Bound states of a waveguide junction with three leads

· · · ↑ · · · ·
· · A B · · · ·
· C D · · · · ·
· · E · · · F ·
· G H I J K L →
M N · O P · · ·
· Q · · ↓ · · ·

A to Q are unit squares. Each arrow continues its row or column to infinity. With hard walls, bound the eigenvalues λₙ of −∇² below the continuum.

Bounds are rounded outwards (lower ones down, upper ones up). Gaps and binding energies come from the printed numbers.

The leads are 1 wide, so the continuum's edge is π² = 9.869604. Cutting off the leads and separating these pieces, with Neumann conditions on all sides that aren't entirely wall, can only lower any level that lies below the edge:

piece | size | hard on | levels/π²
AB, CD, MN, OP | 2×1 | left, right | (1/2)² + 0 = 1/4; too high: 1 + 0 = 1
E | 1×1 | left, right | too high: 1 + 0 = 1
FL | 1×2 | bottom, top | 0 + (1/2)² = 1/4; too high: 0 + 1 = 1
G | 1×1 | left, top | (1/2)² + (1/2)² = 1/2; too high: (1/2)² + (3/2)² = 5/2
H | 1×1 | bottom | 0 + (1/2)² = 1/4; too high: 1 + (1/2)² = 5/4
IJ | 2×1 | top | 0 + (1/2)² = 1/4; (1/2)² + (1/2)² = 1/2; too high: 1 + (1/2)² = 5/4
K | 1×1 | bottom, top | too high: 0 + 1 = 1
Q | 1×1 | left, right, bottom | too high: 1 + (1/2)² = 5/4

With nine values below 1, at most nine levels lie there. Hard walls around IJOP (2×2, with 1/2) prove at least one.

Cut each lead off. A hard wall at the cut raises the levels. A Robin wall with the coefficient κ = √(t − ε), where t is that lead's threshold, can only lower any level that lies below the energy ε. With ε at the edge, finite elements (Lehmann–Goerisch from below, Ritz from above) bracket the count:

lead kept, in widths | Robin levels ≥ | hard levels ≤ | count | time
0 | 4.073, 7.094, 7.156, 7.359, 8.195, 8.764, 9.407, 10.03 | 4.475, 7.266, 7.764, 8.398, 9.295, 10.34 | 5 to 7 | 0.9 s
1/2 | 4.279, 7.225, 7.594, 7.819, 8.293, 9.110, 9.606, 10.04 | 4.313, 7.241, 7.666, 8.256, 8.386, 9.800, 10.15 | 6 to 7 | 1.1 s
3/2 | 4.295, 7.232, 7.629, 8.004, 8.321, 9.272, 9.684, 10.03 | 4.297, 7.234, 7.635, 8.035, 8.329, 9.403, 9.920 | 6 to 7 | 1.2 s

Putting ε at each level gives the lower bounds below, and trial tails that decay at the rate κ give the upper ones. Binding is the edge minus the upper bound.

n | κ | lower | upper | binding/edge | gap/binding
1 | 2.36 | 4.29597 | 4.29601 | 56.5% | 0.00072%
2 | 1.623 | 7.23329 | 7.23347 | 26.7% | 0.0068%
3 | 1.495 | 7.63183 | 7.63205 | 22.7% | 0.0098%
4 | 1.36 | 8.01916 | 8.01942 | 18.7% | 0.014%
5 | 1.242 | 8.32493 | 8.32533 | 15.6% | 0.026%
6 | 0.7358 | 9.32775 | 9.32794 | 5.49% | 0.035%
7 | 0.346 | 9.74957 | 9.74977 | 1.21% | 0.17%

So exactly seven levels lie below the edge, and the hard walls miss one. The maps give the trial probabilities in percent (uncertified), with the sign of ψ, or ± where both signs matter.

n = 1, with 1% in the leads:
 ·  · <1 <1  ·  ·  ·
 · <1 <1  ·  ·  ·  ·
 ·  · <1  ·  ·  · <1
 · <1  1 25 25  1 <1
<1 <1  · 21 26  ·  ·
 · <1  ·  ·  ·  ·  ·

n = 2, with under 1% in the leads:
  ·   ·  +3  +1   ·   ·   ·
  ·  +1  +8   ·   ·   ·   ·
  ·   ·  +9   ·   ·   ·  <1
  · +18 +31  +4  −1  <1  <1
 +3 +18   ·  <1  −2   ·   ·
  ·  +1   ·   ·   ·   ·   ·

n = 3, with 2% in the leads:
  ·   · +21  +9   ·   ·   ·
  ·  +7 +39   ·   ·   ·   ·
  ·   ·  +4   ·   ·   ·  <1
  ·  −4  −2  <1  <1  <1  <1
 −2  −9   ·  <1  <1   ·   ·
  ·  −1   ·   ·   ·   ·   ·

n = 4, with 12% in the leads:
  ·   ·  <1  <1   ·   ·   ·
  ·  <1  <1   ·   ·   ·   ·
  ·   ·  <1   ·   ·   · +13
  ·  <1  <1  −1  +1 +12 +60
 <1  +1   ·  <1  <1   ·   ·
  ·  <1   ·   ·   ·   ·   ·

n = 5, with 2% in the leads:
  ·   ·  +2  +2   ·   ·   ·
  ·  <1  +1   ·   ·   ·   ·
  ·   ·  −5   ·   ·   ·  <1
  ·  ±3 −20  −9  +2  <1  −2
 +8 +33   ·  ±1  +5   ·   ·
  ·  +5   ·   ·   ·   ·   ·

n = 6, with 26% in the leads:
  ·   ·  +9 +34   ·   ·   ·
  ·  −5 −16   ·   ·   ·   ·
  ·   ·  −5   ·   ·   ·  <1
  ·  <1  +1  +2  <1  <1  <1
 <1  <1   ·  <1  −2   ·   ·
  ·  <1   ·   ·   ·   ·   ·

n = 7, with 47% in the leads:
  ·   ·  <1  +1   ·   ·   ·
  ·  <1  −1   ·   ·   ·   ·
  ·   ·  +1   ·   ·   ·  <1
  ·  +2  +3  −7  −9  −2  <1
 −1  −2   ·  +3 +21   ·   ·
  ·  <1   ·   ·   ·   ·   ·